28 strictly correlated electrons in a dome-shaped dot

In the continuous plane, 28 electrons have a density ρ ∝ (1 − r²/4)^(3/2) for r < 2. Pairs at distance d repel with w = 1/d. V is the least mean repulsion of any plan, a joint distribution of the 28 positions with density ρ.

Bounds on V are rounded outwards (lower ones down, upper ones up), and percentages come from the printed numbers unless stated otherwise.

A first bound uses only ∫r²ρ = 28·(8/7) = 32. As Σ_{i<j} d² = 28Σ|r_i|² − |Σr_i|², the mean d² of the 378 pairs is at most (2/27)·32 ≈ 2.37, and since w is falling and convex in d², V is at least 378 times w at that d²: V ≥ 245.

Upper bounds. The mean number N(r) within r is 1, 2, … at r = 0.240, 0.342, 0.421, 0.489, 0.550, 0.606, 0.659, 0.710, 0.758, 0.805, 0.851, 0.896, 0.940, 0.984, 1.03, 1.07, 1.12, 1.16, 1.21, 1.26, 1.30, 1.36, 1.41, 1.47, 1.54, 1.61, 1.72. Cut ρ into 2800 thin annuli of equal weight, deal them into 100 equally likely configurations, optimize each one's angles and rotate it at random. Placing electrons at N(r) = t, 1 + t, 2 + t, … for 0 < t < 1 gives V ≤ 341.937, the zigzag t, 2 − t, 2 + t, 4 − t, 4 + t, … gives 341.740, and annealing the deal gives 341.317 (25 s).

Lower bounds. Suppose w ≥ g = u(r) + u(r′) + Σ_{l≤L} K_l(r, r′) cos lθ at all radii and mutual angles θ, where each kernel K_l is positive semidefinite. Summed over all pairs and self-pairs, its term is a sum of squared multipole moments, which average at least those of ρ (zero for l > 0). So V ≥ 27∫ρu + ½∬ρρK₀ − ½Σ∫ρK_l(r, r). A semidefinite program finds g in 22 radial splines, and interval arithmetic checks it everywhere, lowering it slightly where needed. Gaps to the best plan are relative to its repulsion:
L | unknowns | V ≥ | gap | time | g at r = r′ = 0.98
0 | 253 | 215.986 | 37% | 5 s | 0.510
1 | 506 | 282.445 | 17% | 7 s | 0.721 + 0.341 cos θ
2 | 759 | 310.868 | 8.9% | 8 s | 0.848 + 0.526 cos θ + 0.188 cos 2θ
3 | 1012 | 325.031 | 4.8% | 8 s | 0.935 + 0.651 cos θ + 0.290 cos 2θ + 0.110 cos 3θ
4 | 1265 | 332.561 | 2.6% | 9 s | 1.001 + 0.759 cos θ + 0.381 cos 2θ + 0.186 cos 3θ + 0.073 cos 4θ
6 | 1771 | 338.889 | 0.71% | 15 s | 1.087 + 0.899 cos θ + 0.502 cos 2θ + 0.288 cos 3θ + 0.158 cos 4θ + 0.078 cos 5θ + 0.029 cos 6θ
8 | 2277 | 340.679 | 0.19% | 23 s | 1.134 + 0.982 cos θ + 0.573 cos 2θ + 0.350 cos 3θ + 0.211 cos 4θ + 0.121 cos 5θ + 0.064 cos 6θ + 0.029 cos 7θ + 0.010 cos 8θ
12 | 3289 | 341.039 | 0.081% | 42 s | 1.156 + 1.020 cos θ + 0.608 cos 2θ + 0.381 cos 3θ + 0.238 cos 4θ + 0.145 cos 5θ + 0.084 cos 6θ + 0.046 cos 7θ + 0.022 cos 8θ + 0.010 cos 9θ + 0.003 cos 10θ + 0.001 cos 11θ
Terms of g under 0.0005 in size are left out.

So 341.039 ≤ V ≤ 341.317. What follows is uncertified. In the best plan, multipole fluctuations account for 2% of the unrounded gap (l = 0), 3% (l = 1), 3% (l = 2), 3% (l = 3), 2% (l = 4), 2% (l = 6) and 3% (l = 7). The rest is any other l, w − g on the plan's pairs, and discretization.

The bound's derivative approximates the Kantorovich potential v = δV/δρ; a trap −v would balance the repulsion. The last three columns are averages over the best plan, for an electron at r and for the count within r:
r | N(r) | ρ | v − v(1.9) | r² × outward force | distance to nearest neighbour | count's variance
0.11 | 0.21 | 5.5 | 19.1 | 0.02 | 0.45 | 0.2
0.19 | 0.63 | 5.5 | 18.9 | 0.13 | 0.42 | 0.2
0.46 | 3.56 | 5.1 | 17.4 | 1.65 | 0.45 | 0.3
0.64 | 6.63 | 4.7 | 15.7 | 4.23 | 0.45 | 0.4
0.78 | 9.46 | 4.3 | 14.1 | 7.34 | 0.48 | 1.2
0.92 | 12.55 | 3.9 | 12.3 | 11.43 | 0.49 | 0.9
1 | 14.36 | 3.6 | 11.2 | 13.97 | 0.51 | 1.7
1.2 | 18.82 | 2.9 | 8.35 | 21.09 | 0.53 | 0.6
1.3 | 20.90 | 2.4 | 6.90 | 24.19 | 0.56 | 0.3
1.5 | 24.46 | 1.6 | 4.20 | 28.08 | 0.65 | 0.3
1.8 | 27.56 | 0.46 | 0.901 | 30.17 | 0.79 | 0.3
1.9 | 27.92 | 0.17 | 0 | 30.31 | 0.84 | 0.1

How closely the rounded series for g follow w at r = r′ = 0.98 (rounded and not yet lowered, they can slightly exceed it):
θ | w | L = 1 | L = 2 | L = 4 | L = 12
15° | 3.909 | 1.050 | 1.519 | 2.232 | 3.060
30° | 1.971 | 1.016 | 1.398 | 1.812 | 1.966
45° | 1.333 | 0.962 | 1.220 | 1.333 | 1.328
60° | 1.020 | 0.892 | 1.017 | 0.968 | 1.020
75° | 0.838 | 0.809 | 0.821 | 0.772 | 0.837
90° | 0.722 | 0.721 | 0.660 | 0.693 | 0.721
105° | 0.643 | 0.633 | 0.549 | 0.643 | 0.643
120° | 0.589 | 0.551 | 0.491 | 0.581 | 0.590
150° | 0.528 | 0.426 | 0.486 | 0.498 | 0.529
180° | 0.510 | 0.380 | 0.510 | 0.510 | 0.508

Each program's dual is a relaxed pair distribution. In any plan 28 + 2⟨Σ_{i<j} cos lθ⟩ is a mean square, but these distributions need to keep it nonnegative only for l ≤ L:
l | L = 1 | L = 2 | L = 4 | L = 12 | plan
1 | 0.1 | 0.2 | 0.2 | 0.2 | 0.3
2 | −719 | 0.4 | 0.5 | 1.1 | 0.9
3 | 108 | −703 | 2.9 | 0.7 | 1.6
4 | 757 | 124 | 1.6 | 1.5 | 1.2
5 | −100 | 84 | −625 | 10 | 12
6 | −670 | 716 | 149 | 5 | 4